The hyperfine ground state of a colour centre with 22 nuclei

A spin 1/2, S₁, has H = Σ A S₁·I (model values, MHz) with 1 × ¹⁵N (I = 1/2, A = 50), 6 × ¹³C (I = 1/2, A = 30), 3 × ¹³C (I = 1/2, A = 20), 6 × ¹³C (I = 1/2, A = 10), 1 × ¹³C (I = 1/2, A = −2), 3 × ¹³C (I = 1/2, A = −3) and 2 × ¹³C (I = 1/2, A = −5). Bound the lowest energy E₀.

Bounds are rounded outwards (lower ones down, upper ones up), term by term in the sums for δ. Errors come from the printed bounds.

E₀ is at least the sum of the minima of H's parts, and for spins a ≤ b a dot product lies between −a(b+1) and ab. Nucleus by nucleus, E₀ ≥ −50×(1/2)×(1/2 + 1) − 6×30×(1/2)×(1/2 + 1) − 3×20×(1/2)×(1/2 + 1) − 6×10×(1/2)×(1/2 + 1) − 2×(1/2)×(1/2) − 3×3×(1/2)×(1/2) − 2×5×(1/2)×(1/2) = −267.75.

Call the groups' total spins S₂ to S₈. A star of bonds has no sign problem, so by Perron–Frobenius the ground state has each at its largest size, K = 1/2 for S₂, 6×1/2 = 3 for S₃, 3×1/2 = 3/2 for S₄, 6×1/2 = 3 for S₅, 1/2 for S₆, 3×1/2 = 3/2 for S₇ and 2×1/2 = 1 for S₈. Lieb–Mattis gives its total spin, S = |1/2 + 3 + 3/2 + 3 − 1/2 − 3/2 − 1 − 1/2| = 9/2. The collinear state gives E₀ ≤ −(1/2)×(50×1/2 + 30×3 + 20×3/2 + 10×3 + 2×1/2 + 3×3/2 + 5×1) = −92.75, and group by group E₀ ≥ −50×(1/2)×(1/2 + 1) − 30×(1/2)×(3 + 1) − 20×(1/2)×(3/2 + 1) − 10×(1/2)×(3 + 1) − 2×(1/2)×(1/2) − 3×(1/2)×(3/2) − 5×(1/2)×1 = −147.75.

Slice the couplings into nested layers, each with one coupling to a sum of spins S(…):
  20 S₁·S₂ ≥ −20×(1/2)×(1/2 + 1) = −15
  10 S₁·S(2,3) ≥ −10×(1/2)×(7/2 + 1) = −22.5
  10 S₁·S(2,3,4) ≥ −10×(1/2)×(5 + 1) = −30
  10 S₁·S(2,3,4,5) ≥ −10×(1/2)×(8 + 1) = −45
  −2 S₁·S₆ ≥ −2×(1/2)×(1/2) = −0.5
  −3 S₁·S₇ ≥ −3×(1/2)×(3/2) = −2.25
  −5 S₁·S₈ ≥ −5×(1/2)×1 = −2.5
So E₀ ≥ −117.75.

The negative couplings give at least −5.25, and the positive ones can be treated better. For spin 1/2 and A > 0 the ground state has every group up and the central spin down, mixed with single flip-flops. Its energy is −ΣAK/2 − δ, where the secular equation reads δ = Σ A²K/(2ΣAK + 2δ − A). Here 2ΣAK = 350 and A²K = 50²×1/2 = 1250, 30²×3 = 2700, 20²×3/2 = 600, 10²×3 = 300. The right side falls with δ, so upper and lower bounds alternate, starting from half the largest A:
  δ ≤ 25 gives δ ≥ 1250/350 + 2700/370 + 600/380 + 300/390 ≥ 3.57 + 7.29 + 1.57 + 0.76 = 13.19
  δ ≥ 13.19 gives δ ≤ 1250/326.38 + 2700/346.38 + 600/356.38 + 300/366.38 ≤ 3.83 + 7.8 + 1.69 + 0.82 = 14.14
  δ ≤ 14.14 gives δ ≥ 1250/328.28 + 2700/348.28 + 600/358.28 + 300/368.28 ≥ 3.807 + 7.752 + 1.674 + 0.814 = 14.047
  δ ≥ 14.047 gives δ ≤ 1250/328.094 + 2700/348.094 + 600/358.094 + 300/368.094 ≤ 3.81 + 7.757 + 1.676 + 0.816 = 14.059
So E₀ ≥ −5.25 − (350/4 + 14.059) = −106.809.

From above, couple spins of sizes a and b to c (a ⊗ b → c), step by step. In a coupled state Sᵢ acts as gᵢS(X) (projection theorem), with g = 1 at first. Joining X to Y adds the energy G times the product S(X)·S(Y), where G = Σ A gᵢgⱼ over the bonds between them:
  Align S(2,3,4) to 5: g = 1/10 for spin 1/2, 3/10 for spin 3/2 and 3/5 for spin 3.
  Align S(6,7,8) to 3: g = 1/6 for spin 1/2, 1/3 for spin 1 and 1/2 for spin 3/2.
  S₁ with S(2,3,4), 1/2 ⊗ 5 → 9/2: product (24.75 − 0.75 − 30)/2 = −3, G = 50×(1/10) + 30×(3/5) + 20×(3/10) = 29, energy −87; g scales by (0.75 − 3)/24.75 = −1/11 and 12/11.
  S(1,2,3,4) with S₅, 9/2 ⊗ 3 → 15/2: product (63.75 − 24.75 − 12)/2 = 13.5, G = 10×(−1/11) = −10/11, energy −135/11; g scales by (24.75 + 13.5)/63.75 = 3/5 and 2/5.
  S(1…5) with S(6,7,8), 15/2 ⊗ 3 → 9/2: product (24.75 − 63.75 − 12)/2 = −25.5, G = −2×(−3/55)×(1/6) − 3×(−3/55)×(1/2) − 5×(−3/55)×(1/3) = 21/110, energy −1071/220.
So E₀ ≤ −87 − 135/11 − 1071/220 < −104.14, with S = 9/2.

Diagonalizing 991 states certifies −106.64 ≤ E₀ ≤ −106.63 MHz. Measured from the upper end, and relative to the 13.88 that it gains below the collinear state, the errors are 1161% for nuclei, 296% for groups, 80% for layers, 1.3% for δ and 18% for the coupled state. At total Sᶻ = 9/2, ⟨Sᶻ⟩ ≈ −0.393 for S₁, 0.439 for S₂, 2.721 for S₃, 1.378 for S₄, 2.807 for S₅, −0.409 for S₆, −1.226 for S₇ and −0.817 for S₈.